Weighted clusters for a compass-type model on the bond-decorated quartz net, K = (1, 1)

Spins 1/2 with Pauli matrices σ = (X, Y, Z) sit on the infinite quartz net with an extra site on every bond. Its 3D cell has nine sites (A1 to A3, B1 to B6), and B3(−1,−1,0) is B3 shifted by (−1,−1,0) cells. Each cell's twelve bonds form two symmetry classes:
class 1, K₁ = 1: x-bonds A1–B1, A2–B4, A3–B2; y-bonds A1–B6, A2–B3, A3–B5 (making three-site paths)
class 2, K₂ = 1: z-bonds A1–B2, A1–B3(−1,−1,0), A2–B1, A2–B5(1,0,−1), A3–B4(0,0,1), A3–B6(0,1,0) (making three-site paths)
H = Σ K σᵞᵢσᵞⱼ counts each bond once. Here γ is the bond's own axis. Bound the ground-state energy per site, e.

Bounds are rounded outwards (lower ones down, upper ones up). Gaps and percentages come from the printed numbers.

Let k₁, k₂ be the means of ⟨σᵞσᵞ⟩ over each class. Then e = (2/3)k₁ + (2/3)k₂. A symmetry that permutes the bonds' axes permutes X, Y and Z with them, by a rotation that includes time reversal if the permutation is odd. A site's half of its bonds splits by axis into anticommuting sums, with norms (0.5, 0.5, 1) at A1 and (0.5, 0.5) at B1. Their squares add, so e ≥ −(1/3)√(0.5² + 0.5² + 1²) − (2/3)√(0.5² + 0.5²) ≥ −0.8797.

Any state bounds e from above. These repeat a unit along the given cell vectors, perhaps with commuting or disjoint gates on top, so that interval arithmetic can evaluate them on the infinite lattice.
optimized unit | repeated by | e ≤
nine unentangled spins | (1,0,0) (0,1,0) (0,0,1) | −0.6666
nine spins with 12 commuting gates exp(−iθSᶻSᶻ), one a bond, in local axes | (1,0,0) (0,1,0) (0,0,1) | −0.7747
one 14-site and one 13-site cluster | (1,2,−1) (1,0,0) (0,1,1) | −0.7579
one 14-site and one 13-site cluster joined by five 4-site and two 3-site gates | (1,2,−1) (1,0,0) (0,1,1) | −0.7767

For Anderson's cluster bound, spread one cell's total couplings, 6 for k₁ and 6 for k₂, over the matching terms in a cluster, to make an operator W. Averaged over its symmetry copies, ⟨W⟩ = 9e in the ground state, so e ≥ λ/9 for its lowest eigenvalue λ. The weights can be tuned, and other terms added with weights that cancel over equivalent places, since neither changes that average. These are six of 48 clusters tried with tuned weights, each the best trade-off of bound and simplicity in its size range, except V, picked as a weaker contrast:
I, A1 with its four neighbours: A1, B1, B6, B2, B3(−1,−1,0)
II, A1 with its four neighbours and two further sites: A1, B1, B6, B2, B3(−1,−1,0), A3, A2(−1,−1,0)
III, a class-1 bond with its four neighbours and three further sites: A1, B1, B2, B3(−1,−1,0), B6, A2, B4, B3, A2(−1,−1,0)
IV, a class-1 bond with its four neighbours and five further sites: A1, B1, B2, B3(−1,−1,0), B6, A2, B4, A3, B3, A2(−1,−1,0), B4(0,0,1)
V, A1 with its four neighbours and six further sites: A1, B1, B6, B2, B3(−1,−1,0), A2, A3(0,−1,0), A3, A2(−1,−1,0), B4(0,0,1), B5(0,−1,−1)
VI, a class-1 bond with its four neighbours and six further sites: A1, B1, B2, B3(−1,−1,0), B6, A2, B4, A3, B3, A2(−1,−1,0), B5(1,0,−1), B4(0,0,1)

The table has certified lower bounds on e, with the number of free weights in brackets. The gap is from a row's best bound to the best trial state's energy, relative to that energy's magnitude, 0.7767.
cluster | sites | bonds by class | equal weights | tuned weights | added pair terms | added four-site terms | gap | seconds
I | 5 | 2+2 | −0.8165 | none free | none free | none free | 5.1% | <0.1
II | 7 | 4+2 | −0.8358 | −0.7970 (1) | −0.7970 (3) | none free | 2.6% | <0.1
III | 9 | 5+3 | −0.8130 | −0.7894 (6) | −0.7894 (44) | not run | 1.6% | 0.7
IV | 11 | 6+4 | −0.8218 | −0.7863 (8) | −0.7863 (76) | not run | 1.2% | 3
V | 11 | 4+6 | −0.8675 | −0.7912 (3) | −0.7912 (18) | not run | 1.9% | 2
VI | 12 | 6+5 | −0.8235 | −0.7863 (9) | not run | not run | 1.2% | 4
On IV, tuned weights close 79% of the gap from −0.8218 and added pair terms none. The 9 sites of III beat the 11 of V by 0.0018.

Number the sites of IV from 1 to 11. Each row's terms share its weight evenly.
for | terms | equal weight | mean in a ground state of that W | tuned weight
k₁ | 1–2 | 1 | −0.296 | 2.07
k₁ | 1–5 | 1 | −0.396 | 1.36
k₁ | 3–8 | 1 | −0.365 | 0.45
k₁ | 4–10 | 1 | −0.651 | 0.36
k₁ | 6–7 | 1 | −0.503 | 0.88
k₁ | 6–9 | 1 | −0.503 | 0.88
k₂ | 1–3 | 1.5 | −0.801 | 1.85
k₂ | 1–4 | 1.5 | −0.709 | 1.68
k₂ | 2–6 | 1.5 | −0.688 | 2.33
k₂ | 8–11 | 1.5 | −0.923 | 0.14
Equal weights let k₁ be −0.651 on 4–10 but −0.296 on the equivalent 1–2. Tuning gives these two terms the weights 0.36 and 2.1, and both means become −0.371 in a mixture of the tuned W's lowest states. With these rounded weights, interval Cholesky factorization proves W ≥ −7.0763, so e ≥ −0.7863.

So −0.7863 ≤ e ≤ −0.7767, which is 0.1101 to 0.1197 below the unentangled state's −0.6666. Diagonalizing 9 sites with periods (1,0,0) (0,1,0) (0,0,1) gives an uncertified −0.7798.
uncertified mean | optimum of cluster IV | best trial state | difference × coefficient in e
k₁ | −0.3707 | −0.3266 | 0.0294
k₂ | −0.8086 | −0.8386 | −0.0200
The last column adds up to 0.0094, which differs from cluster IV's gap of 0.0096 owing to rounding.

Retuning cluster IV, without added terms, at other values of K₂ gives these bounds, beside its uncertified means:
K₂ | e ≥ | k₁ | k₂
0.25 | −0.4942 | −0.67 | −0.27
0.5 | −0.5599 | −0.59 | −0.51
0.75 | −0.6606 | −0.47 | −0.69
1.25 | −0.9274 | −0.29 | −0.88
1.5 | −1.0773 | −0.24 | −0.92
2 | −1.3903 | −0.17 | −0.96
Used as a trial state at another K₂, the original ground state has energy e + ((2/3)k₂)(K₂ − 1), which can't be below that row's bound. Since e ≤ −0.7767, K₂ = 1.5 gives k₂ ≥ (−1.0773 + 0.7767)/(1/3) ≥ −0.902 and K₂ = 0.75 gives k₂ ≤ (−0.6606 + 0.7767)/(−1/6) ≤ −0.696.